The second heavy-hole miniband of a Ge/SiGe superlattice with two layers in 6.5 nm

At zero in-plane momentum, a heavy hole's envelope u(z) has H = −(d/dz) p (d/dz) + V, with p = (38.1/m) meV nm² for a relative mass m. These model layers repeat without end:

layer | material | d (nm) | V (meV) | m
1 | Si0.3Ge0.7 | 1.5 | 210 | 0.22
2 | Ge | 5 | 0 | 0.2

Enclose miniband 2 for all Bloch vectors, in meV.

All bounds are rounded outwards (lower ones down, upper ones up). Widths, gaps and percentages come from the printed bounds.

A free (Neumann) cut lets u jump, so it can only lower the levels. A hard (Dirichlet) one forces u = 0, and can only raise them. Neither leaves any dependence on the Bloch vector. Cutting all two interfaces leaves boxes with levels V + p(jπ/d)², from j = 0 if free and j = 1 if hard. Here p ≈ 173.2, 190.5 and pπ²/d² ≈ 760, 75.2. Rounded outwards, the free levels start 0, 75, 210 and the hard ones 76, 301, 677.

Each level is certified by a count. A layer's solution with end values u and w gives ⟨H − E⟩ = a(u² + w²) − 2buw, where q = √(|E − V|/p), a = pq cot qd and b = pq/sin qd (hyperbolic if E < V). Adding these forms gives an exact Schur complement, a cyclic matrix in which neighbouring interfaces couple by −b (the last by +b if u is antiperiodic). So the levels below E number Σ ⌊qd/π⌋, over layers with E > V, plus that matrix's negative pivots (Wittrick–Williams).

By Floquet theory the bottom of miniband 2 is the second antiperiodic level. At E = 118, with p and q unrounded in the later columns:

layer | E − V | q | qd | a | b
1 | −92 | 0.7289 | 1.093 | 158.162 | 95.302
2 | 118 | 0.7870 | 3.935 | 147.497 | −210.320

From the interface before layer 1, the diagonal is 305.659, 305.659 and the corner entry −305.622. These rounded entries have pivots 306, 0.074, of the same signs as the exact ones, so the count is 1 + 0 = 1 and the bottom is above 118.

The top of miniband 2 is the second periodic level. At E = 186:

layer | E − V | q | qd | a | b
1 | −24 | 0.3723 | 0.558 | 127.212 | 109.666
2 | 186 | 0.9881 | 4.941 | −43.718 | −193.247

From the interface before layer 1, the diagonal is 83.494, 83.494 and the corner entry 83.581. These rounded entries have pivots 83.5, −0.17, of the same signs as the exact ones, so the count is 1 + 1 = 2 and the top is below 186.

Bisecting on the same count gives the levels for each choice of cut:

cut at | bottom ≥ | top ≤ | excess over the last row's width | time
every interface | 75 | 301 | 232% | –
middle of layer 1 only | 118.01 | 185.98 | none to these digits | 36 ms on average
middle of layer 2 only | 46 | 186 | 106% | –
no cut | 118.01 | 185.98 | – | 25 ms

With no cut, the bottom is also at most 118.02 and the top at least 185.97, so the width lies in [67.95, 67.97]. Miniband 1 ends in [46.54, 46.55], so the gap below lies in [71.46, 71.48]. Miniband 3 starts in [265.00, 265.01], so the gap above lies in [79.02, 79.04].